An electron on a dipole of charges ±1 at a separation of 20, lowest π state: finding a lower bound with a short, complete proof

An electron moves around two fixed point charges on the z axis: A, of charge 1, at z = −10, and B, of charge −1, at z = 10. Its distances are a from A and b from B. E is the lowest level with angular momentum 1 about the z axis. In atomic units, without the constant Coulomb energy between A and B,
  H = −∇²/2 + V, with V = 1/b − 1/a.
A large variational calculation gives E ≈ −0.076185 (computed), and the continuum for this symmetry starts at 0. The task is to prove a lower bound without a basis set, and to find an upper bound.

Use the prolate spheroidal coordinates λ = (a + b)/20 and μ = (a − b)/20, and let p = λ² − μ², so that λ ≥ 1, −1 ≤ μ ≤ 1 and V = μ/(5p). The lowest state is unique and has no nodes beyond those that its symmetry forces, so it is χ times a function of λ and μ, where χ = x + iy. As ∇²χ = 0, ∇²(χf) = χΔf, where Δf = ∇²f + 2∇χ·∇f/χ. Then
  |∇λ|² = (λ² − 1)/(100p), |∇μ|² = (1 − μ²)/(100p), ∇λ·∇μ = 0, Δλ = λ/(25p), Δμ = −μ/(25p).

The local energy of φ = χ exp(−S) is
  W = Hφ/φ = V + ΔS/2 − |∇S|²/2.
For any state ψ of this form, integration by parts gives ⟨ψ|H − W|ψ⟩ = ∫|∇ψ − ψ∇φ/φ|²/2 ≥ 0, so E ≥ inf W (Barta's inequality). Here S must be finite inside the region. It may have cusps, but no kink across a surface, which would add a delta function to W. To be checked by hand, the proof must be short, so allow at most 20 terms in the numerator of W minus a constant, as one fraction in λ and μ. Limits are for ε → 0⁺. Proved bounds are rounded outwards, the window comes from the printed bounds, and its percentage is rounded up.

A beam search adds simple terms to S one at a time, within that limit, with constants sized from the variational calculation. At each step it keeps up to three forms of S, judged by their gap to the computed E and the length of the numerator, and in all it tries about 80. The steps below retrace the start of the winning form, and show in hindsight that all but the last fall short of the final bound. Each new term is compared with others that are picked afterwards, from those that do clearly worse, or from the best few of those that are too long for the search.

Start with S = αλ + βμ, for which
  W = −α²(λ² − 1)/(200p) − β²(1 − μ²)/(200p) + αλ/(50p) + (10 − β)μ/(50p).
A search over simple configurations finds a few that bound inf W from above.
  At λ = 1, μ = ε − 1 (at A), εW tends to C₁ = α/100 + β/100 − 1/10, which must not be negative.
  At λ = 1, μ = −0.5 (between A and B, 5.0 from A), W is W₁ = −β²/200 + 2α/75 + β/75 − 2/15.
  At λ = 1/ε + 1, μ = 1 (far away, on the axis, on the side of B), W tends to W₂ = −α²/200.
So inf W ≤ W₁/3 + 2W₂/3 + 3C₁/2 = −α²/300 − β²/600 + 43α/1800 + 7β/360 − 7/36 = −1367/14400 − (12α − 43)²/43200 − (6β − 35)²/21600. Whatever the coefficients, that is at most −0.094.

Some candidates for a term γf, with all the coefficients optimized (computed):
  f | terms in the numerator | best γ | inf W
  λμ² | 11 | no gain (meaning under about 1% of what is left to gain)
  λ² | 7 | no gain
  ln(1 + λ) | 8 | 1.9 | −0.0773
  1/λ | 9 | −1.1 | −0.0801
  μ²/(0.5 + μ²) | 21 | −0.51 | −0.1007
  μ⁶ | 11 | 0.019 | −0.1011
  μ/(0.5 + λ) | 17 | 2.3 | −0.0822
The winning form has f = ln(1 + λ), for which Δf = (4λ/(1 + λ) − (λ² − 1)/(1 + λ)²)/(100p), so that S = αλ + βμ + γ ln(1 + λ).
The winning form has one more term, ln(2 − μ), which raises inf W to about −0.076258 (computed). But no short proof is found beyond this step, so stop here.
This step's optimum has α ≈ 3.93, β ≈ 5.21 and γ ≈ 1.91. To leave room to round the coefficients, aim for E ≥ −0.0775.

Round the coefficients to fractions one at a time, optimizing the rest again. Repeat with larger denominators, and keep the shortest proof found. With S = 3.925λ + 5.2μ + 1.925 ln(1 + λ),
  p(V + 0.0775) = 0.0775λ² + 0.2μ − 0.0775μ²
  pΔS/2 = 0.0785λ + 0.0385λ/(1 + λ) − 0.009625(λ² − 1)/(1 + λ)² − 0.104μ
  p|∇S|²/2 = 0.005(3.925 + 1.925/(1 + λ))²(λ² − 1) + 0.1352(1 − μ²)
The variables separate, as p(W + 0.0775) = F + G with
  F = 0.0785λ + 0.0775λ² + 0.0385λ/(1 + λ) − 0.009625(λ² − 1)/(1 + λ)² − 0.005(3.925 + 1.925/(1 + λ))²(λ² − 1)
  G = −0.1352 + 0.096μ + 0.0577μ²
Numerically, F is lowest near λ = 1.11, at 0.175219, and G near μ = −0.83, at −0.175131. As p > 0, it is enough to prove F ≥ 0.1752 and G ≥ −0.1752.
Clearing the denominators of F,
  N = 320000(1 + λ)(F − 0.1752) = 1772 − 2984λ + 1093λ² + 151λ³
Put λ = 1 + w, with w ≥ 0. Then
  N = 32 − 345w + 1546w² + 151w³
Rounding each coefficient down gives N ≥ 2Q, where
  Q = 16 − 175w + 750w² + 75w³
    Its terms come closest to cancelling near w = 0.14, so try simple squares, including some that are small there, and choose among them by linear programming:
    = 15(1 − 6w)² + 1 + 5w + 210w² + 75w³
Clearing the denominators of G,
  M = 10000(0.1752 + G) = 400 + 960μ + 577μ²
Put μ = 2v − 1, with 0 ≤ v ≤ 1. Then
  M = 17 − 388v + 2308v²
Rounding each coefficient down gives M ≥ R, where
  R = 17 − 390v + 2300v²
    Its terms come closest to cancelling near v = 0.086, so try simple squares, including some that are small there, and choose among them by linear programming:
    = 17(2 − 23v)²/4 + v + 207v²/4
In the final forms, every term is a product of squares and of factors that are nonnegative in the allowed ranges, so W ≥ −0.0775 everywhere, and E ≥ −0.0775.

For an upper bound, try ψ = χP exp(−S), with S = αλ and P a polynomial. With the parameters optimized (computed), a constant polynomial gives 0.00000. Add up to three more terms, one at a time, for as long as each closes at least 5% of the gap to the computed E and leaves the working short.
For the first of them, 10 candidates are tried. The best, and a few of those that do clearly worse, would give:
  μ²: 0.00000
  λ: 0.00000
  μ: −0.02454
  μ³: −0.01510
  λ²: 0.00000
Keep μ.
The other nine are tried for the next term, and are listed in the same way:
  μ²: −0.05108
  μ⁴: −0.04732
  λμ: −0.02454
  λ³: −0.02454
Keep μ².
The other eight are tried for the next term, and are listed in the same way:
  λ: −0.05108
  λ²: −0.05108
  μ³: −0.06660
Keep μ³.

Take S = 9λ/2 and P = 1 + 2μ − 23μ² + 25μ³. By the variational principle E ≤ ⟨WP² + |∇P|²/2⟩/⟨P²⟩, where ⟨X⟩ is the mean of X with weight |χ|² exp(−2S). Here
  W = V + ΔS/2 − |∇S|²/2 = (81 + 72λ + 160μ − 81λ²)/(800p)
  P² = 1 + 4μ − 42μ² − 42μ³ + 629μ⁴ − 1150μ⁵ + 625μ⁶
  |∇P|²/2 = (4 − 184μ + 2412μ² − 6716μ³ + 3209μ⁴ + 6900μ⁵ − 5625μ⁶)/(200p)
The volume element times |χ|² is proportional to (1 − μ²)(λ² − 1)(λ² − μ²), with μ from −1 to 1 and λ from 1 to ∞. Every integrand is then a polynomial times exp(−kλ), and the integrals Aₙ of λⁿ exp(−kλ) obey Aₙ = A₀ + nAₙ₋₁/k.
With the exact means, ⟨P²⟩ ≈ 53.848 and ⟨WP² + |∇P|²/2⟩ ≈ −3.5686, which proves E ≤ −0.06627.

Together, −0.0775 ≤ E ≤ −0.06627, a window of 0.01123. The continuum for this symmetry starts at 0, so the state is bound, and the window is at most 17% of its binding energy.